Cutting a C₂₂H₁₆ hydrocarbon with four hexagons into fragments: lower bounds in the extended Hubbard model

The molecule is C₂₂H₁₆, with the SMILES C=Cc1cc(-c2ccccc2)cc2c1ccc1ccccc12. Its 22 carbons, numbered in that order, have one π orbital each, and the 25 bonds are 1–2–…–11, 12–13–…–22, 3–14, 5–12, 6–11, 13–22 and 17–22. The Hamiltonian is H = −t Σ hᵢⱼ + U Σ nᵢ↑nᵢ↓ + V Σ (nᵢ − 1)(nⱼ − 1), where hᵢⱼ = Σσ (c†ᵢσ cⱼσ + h.c.) hops along a bond. Here t = 1, U = 4 and V = 1.5 on the bonds, so energies are in units of t.

We bound E₀, the lowest energy of this finite lattice model with 22 π electrons, using interacting pieces of at most six atoms.

Bounds are rounded outwards (lower ones down, upper ones up). Gaps and percentages come from the printed numbers.

From above, the best determinant found, which breaks spin symmetry with |n↑ − n↓| up to 0.69, gives −15.939 and a matrix-product state of bond dimension 300 gives E₀ ≤ −18.500, with a hopping energy of −27.6. For a lower bound, put xᵢ = nᵢ − 1 and qᵢ = xᵢ²/2. Since Σxᵢ = 0, the on-site terms equal 4Σqᵢ. If H is cut into pieces, E₀ is at least the sum of their lowest eigenvalues, each taken over all electron numbers N and spins S (Anderson's bound).

Start with the bonds. Each term is shared equally among those of the 25 pieces that contain it. Like pieces share a row.

piece | how many | N, S | energy ≥
−h₁₂ + 4q₁ + 2q₂ + (3/2)x₁x₂ | 1 | 2, 0 | −1.3861
−h₂₃ + 2q₂ + (4/3)q₃ + (3/2)x₂x₃ | 11 | 2, 0 | −1.9185
−h₃,₁₄ + (4/3)(q₃ + q₁₄) + (3/2)x₃x₁₄ | 5 | 2, 0 | −2.0851
−h₇₈ + 2(q₇ + q₈) + (3/2)x₇x₈ | 8 | 2, 0 | −1.7656

So E₀ ≥ −1.3861 − 11×1.9185 − 5×2.0851 − 8×1.7656 = −47.0399. The pieces' ground states disagree: ⟨q₂⟩ is 0.162 in {1, 2} but 0.240 in {2, 3} (the symmetry-averaged trial state has 0.145). Moving a little of a term to the piece where it contributes the higher energy raises the sum.

The next table tunes the shares, then adds a free-electron piece that spans the whole graph (its minimum is −Σ|one-electron levels|), and then lets overlapping pieces trade terms Sᵢ·Sⱼ, xᵢxⱼ and longer hops that cancel in the sum. A piece that lies inside a larger one is dropped. A linking piece is a bond that those rings miss, with its neighbours if that makes at most six.

pieces | how many | atoms in each | equal | tuned | free piece | trades | gap/hopping energy | seconds
bonds | 25 | 2 | −47.04 | −46.86 | −29.16 | −29.16 | 39% | 4.1
stars (an atom and its neighbours) | 21 | 3–4 | −25.70 | −22.04 | −22.02 | −21.94 | 12% | 7.7
connected triples | 35 | 3 | −28.92 | −25.55 | −23.62 | −23.39 | 18% | 14
hexagons with linking pieces | 6 | 5–6 | −23.34 | −22.35 | −21.36 | −21.12 | 9.5% | 24
connected sets of four | 57 | 4 | −29.24 | −21.80 | −21.79 | −20.93 | 8.8% | 76
bonds with all their neighbours | 24 | 4–6 | −25.81 | −21.35 | −21.34 | −20.20 | 6.2% | 100

For the bonds with all their neighbours, the three steps remove 61%, 0.1% and 16% of the equal shares' gap. The connected sets of four end above the hexagons with linking pieces, although the latter have up to six atoms.

Here is a whole certificate on the hexagons with linking pieces, with the shares from the column “free piece” rounded. A piece's slack is its mean in the trial state less its bound.

piece | copies | N, S | energy ≥ | slack
−h₁₂ − 0.9h₂₃ − 0.5h₃₄ − 0.4h₃,₁₄ + 4(q₁ + q₂) + 4.1q₃ + 0.4q₄ + q₁₄ + 1.5(x₁x₂ + x₂x₃) + 0.9x₃x₄ + 1.6x₃x₁₄ | 1 | 5, 1/2 | −2.191 | 0.210
−0.3h₃₄ − 0.1(h₃,₁₄ + h₁₃,₁₄) − 0.4(h₄₅ + h₅,₁₂ + h₁₂,₁₃) − 0.1q₃ + 3q₄ + 0.6q₅ + 3.4q₁₂ + 2.2q₁₃ + 0.8q₁₄ + 0.6x₃x₄ − 0.1x₃x₁₄ + 0.9(x₄x₅ + x₁₃x₁₄) + 0.5x₅x₁₂ + 1.5x₁₂x₁₃ | 1 | 6, 0 | −1.265 | 0.385
−0.5h₄₅ − 0.9h₅₆ − 0.4h₅,₁₂ − 0.6(h₆₇ + h₆,₁₁) + 0.6(q₄ + q₁₂) + 3.4q₅ + 4.2q₆ + 0.3(q₇ + q₁₁) + 0.6x₄x₅ + 1.5x₅x₆ + x₅x₁₂ + 0.9(x₆x₇ + x₆x₁₁) | 1 | 6, 0 | −2.357 | 0.400
−0.4(h₆₇ + h₆,₁₁) − (h₇₈ + h₈₉ + h₉,₁₀ + h₁₀,₁₁) − 0.2q₆ + 3.7(q₇ + q₁₁) + 4(q₈ + q₉ + q₁₀) + 0.6(x₆x₇ + x₆x₁₁) + 1.5(x₇x₈ + x₈x₉ + x₉x₁₀ + x₁₀x₁₁) | 1 | 6, 0 | −3.919 | 0.123
−0.3h₁₃,₁₄ − 0.6h₁₄,₁₅ − 0.9h₁₅,₁₆ − 0.5h₁₆,₁₇ − 0.2h₁₇,₂₂ + 1.8q₁₃ + 2.2q₁₄ + 4(q₁₅ + q₁₆) + 1.7q₁₇ + 1.4q₂₂ + 0.6x₁₃x₁₄ + 1.5(x₁₃x₂₂ + x₁₄x₁₅ + x₁₅x₁₆ + x₁₆x₁₇) + 0.1x₁₇x₂₂ | 1 | 6, 0 | −1.763 | 0.651
−0.6h₁₇,₁₈ − 0.1h₁₇,₂₂ − (h₁₈,₁₉ + h₁₉,₂₀) − 0.9h₂₀,₂₁ − 0.5h₂₁,₂₂ + 2.3q₁₇ + 4(q₁₈ + q₁₉ + q₂₀ + q₂₁) + 2.6q₂₂ + 1.5(x₁₇x₁₈ + x₁₈x₁₉ + x₁₉x₂₀ + x₂₀x₂₁ + x₂₁x₂₂) + 1.4x₁₇x₂₂ | 1 | 6, 0 | −3.093 | 0.376
−0.1(h₂₃ + h₄₅ + h₅₆ + h₁₅,₁₆ + h₂₀,₂₁) − 0.2(h₃₄ + h₅,₁₂) − 0.5(h₃,₁₄ + h₁₆,₁₇ + h₂₁,₂₂) − 0.6(h₁₂,₁₃ + h₁₃,₁₄) − h₁₃,₂₂ − 0.4(h₁₄,₁₅ + h₁₇,₁₈) − 0.7h₁₇,₂₂ | 1 | free | −6.847 | 0.790

So E₀ ≥ −2.191 − 1.265 − 2.357 − 3.919 − 1.763 − 3.093 − 6.847 = −21.435. The slacks add up to 2.935, which is this certificate's gap, and 27% of that lies in the free piece. The best entry in the table of all the cuts gives −20.20 ≤ E₀ ≤ −18.500.